Frustrating spins 1/2 on a 7-site fragment of the face-centred cubic lattice

All 7 sites have spin s = 1/2. H = Σ J Sᵢ·Sⱼ over 10 bonds:
J = 2 on 1–2, 1–5
J = 1 on 2–4, 2–6, 2–7, 3–7
J = x on 2–3, 4–6, 4–7, 6–7
As x rises from 0, bound the first point x* at which the ground state's total spin changes.

Bounds are rounded outwards (lower ones down, upper ones up), and the intercepts and slopes of the states' lines are rounded up.

Write H = A + xB. For x ≤ 0, Lieb–Mattis applies to the sublattices {1,4,6,7} and {2,3,5}, of spins 4×1/2 = 2 and 3×1/2 = 3/2, so S = 1/2. Let E be the lowest energy with S = 1/2, and F that of the other 3 sectors. Certified diagonalization (<0.1 s) gives, at x = 0:
S | multiplets | energy ≥ | slope ⟨B⟩ ≤
1/2 | 14 | −3.636 | 0.671
3/2 | 14 | −2.904 | 0.739
5/2 | 6 | −1.592 | 0.751
7/2 | 1 | 1.999 | 1.001

Split B into solvable pieces, with S(…) summing spins:
  0.5 S(4,6,7)² ≥ 0.5×(1/2)×(3/2) = 0.375
  S₂·S₃ ≥ −(1/2)×(1/2 + 1) = −0.75
Subtract the squares' s(s+1) terms, 1.5×0.75 = 1.125. So B ≥ 0.375 − 0.75 − 1.125 = −1.5. By Weyl, F ≥ −2.904 − 1.5x while E's state at x = 0 gives E ≤ −3.635 + 0.671x, so x* ≥ 0.731/2.171 ≥ 0.336.

E and F are concave, so they lie above their chords and below their states' lines ⟨A⟩ + x⟨B⟩. The spin holds while one of E's lines is under F's chords, and has changed once one of F's lines is under E's chords.
x = 2: E ≥ −4.973 with line −2.353 − 1.309x, and F ≥ −3.605 (S = 3/2) with line −1.682 − 0.961x.
  [0, 2] is safe: at worst, where two of E's lines meet at 1.282/1.98, −3.200 < −3.131.

So S = 1/2 for every x up to 2, and x* is larger, if it exists. Classical spins start to cant near 0.250. Further diagonalization finds a ground state with S = 1/2 at x = 3, 5 and 10.